Borromean windows of AABB and its parts, in two-Yukawa wells

Particles move in the three-dimensional continuum at zero total momentum, with H = Σkᵢpᵢ² + gΣxᵢⱼ v(rᵢⱼ), p = −i∇ and v(r) = 2.5 exp(−2r)/r − exp(−r)/r. Here k = ħ²/2m is 1 for A and 1/4 for B, and x is 0.8 for AA, 1 for AB and 0.4 for BB. Like particles are bosons. For AAB, ABB and AABB, numbered as written, bound the critical g above which H has negative spectrum. Which can be bound while none of their parts is?

Bounds are rounded outwards (lower ones down, upper ones up), which can only narrow a proved window. The table's ratios come from the printed bounds, and are also rounded outwards.

Counting nodes at zero energy shows that p² + gv first binds at g₀ ∈ [7.5426, 7.5427]. So a pair binds at g₀(kᵢ + kⱼ)/x, which is in [18.856, 18.857] for AA, [9.428, 9.429] for AB and [9.428, 9.429] for BB.
If the kinetic energy T is at least Σaᵢⱼpᵢⱼ², with each pᵢⱼ conjugate to rᵢⱼ, then H ≥ 0 for g ≤ g₀ min(a/x). The naive shares (kᵢ + kⱼ)/(number of bodies − 1) drop each pair's overall motion, and Hall and Post's (kᵢ + kⱼ)(mᵢ + mⱼ)/Σm do not. Better still, take a simplex with squared edges Dᵢⱼ, put (Dⱼₗ − Dᵢₗ)/2Dᵢⱼ of each spectator's pₗ into pᵢⱼ, match T whenever pᵢ = −pⱼ and the rest vanish, and tune D until a is nearly proportional to x. Shares and their equations are exact rationals, used unrounded, and decimals of a/x are rounded down. In the other direction, a trial state has negative energy above g = ⟨T⟩/⟨−Σxv⟩.

AAB. For AA and AB, the naive a/x = (5/4, 5/8) gives 4.714, and Hall and Post's (5/6, 25/24) gives 6.285. Edges D₁₂ = 31 and D₁₃ = 20 give p₁₂ = (p₁ − p₂)/2 and p₁₃ = (p₁ − p₃)/2 − (11/40)p₂. Matching needs
a₁₂ + 1.2013 a₁₃ ≈ 2
(1/4) a₁₂ + 1.0506 a₁₃ ≈ 1.25
so T ≈ 0.7993 p₁₂² + 0.9996 (p₁₃² + p₂₃²). Now a/x ≥ (0.9990, 0.9995), and nothing binds up to 7.535.

ABB. For AB and BB, the naive a/x = (5/8, 5/8) gives 4.714, and Hall and Post's (25/36, 10/9) gives 5.237. Edges D₁₂ = 38 and D₂₃ = 25 give p₁₂ = (p₁ − p₂)/2 − (13/76)p₃ and p₂₃ = (p₂ − p₃)/2. Matching needs
1.4503 a₁₂ + (1/4) a₂₃ ≈ 1.25
0.2164 a₁₂ + a₂₃ ≈ 0.5
so T ≈ 0.8058 (p₁₂² + p₁₃²) + 0.3256 p₂₃². Now a/x ≥ (0.8057, 0.8140), and nothing binds up to 6.077.

AABB. For AA, AB and BB, the naive a/x = (5/6, 5/12, 5/12) gives 3.142, and Hall and Post's (1/2, 5/8, 1) gives 3.771. Edges D₁₂ = 68, D₁₃ = 46 and D₃₄ = 27 give p₁₂ = (p₁ − p₂)/2, p₁₃ = (p₁ − p₃)/2 − (11/46)p₂ − (19/92)p₄ and p₃₄ = (p₃ − p₄)/2. Matching needs
a₁₂ + 2.1853 a₁₃ ≈ 2
(1/4) a₁₂ + 1.5683 a₁₃ + (1/4) a₃₄ ≈ 1.25
0.3445 a₁₃ + a₃₄ ≈ 0.5
so T ≈ 0.5406 p₁₂² + 0.6678 (p₁₃² + p₁₄² + p₂₃² + p₂₄²) + 0.2699 p₃₄². Now a/x ≥ (0.6757, 0.6678, 0.6747), and nothing binds up to 5.036.

Sums of correlated Gaussians (their number and time in brackets) give upper bounds. The last column is the critical g relative to the g at which one of the cluster's pairs first binds, so it is at most 1.
cluster | critical g ≥ | ≤, small basis | ≤, large basis | ratio
AAB | 7.535 | 9.129 (8, 0.2 s) | 8.933 (32, 1.9 s) | [0.799, 0.948]
ABB | 6.077 | 7.681 (8, 0.2 s) | 7.466 (32, 2.1 s) | [0.644, 0.792]
AABB | 5.036 | 6.753 (10, 0.8 s) | 6.624 (48, 16 s) | [0.534, 0.703]
AAB is bound with no bound part for 8.933 < g ≤ 9.428. ABB is bound with no bound part for 7.466 < g ≤ 9.428. AABB has negative spectrum before any pair does, but ABB is only excluded up to 6.077, so which of them binds first is undecided.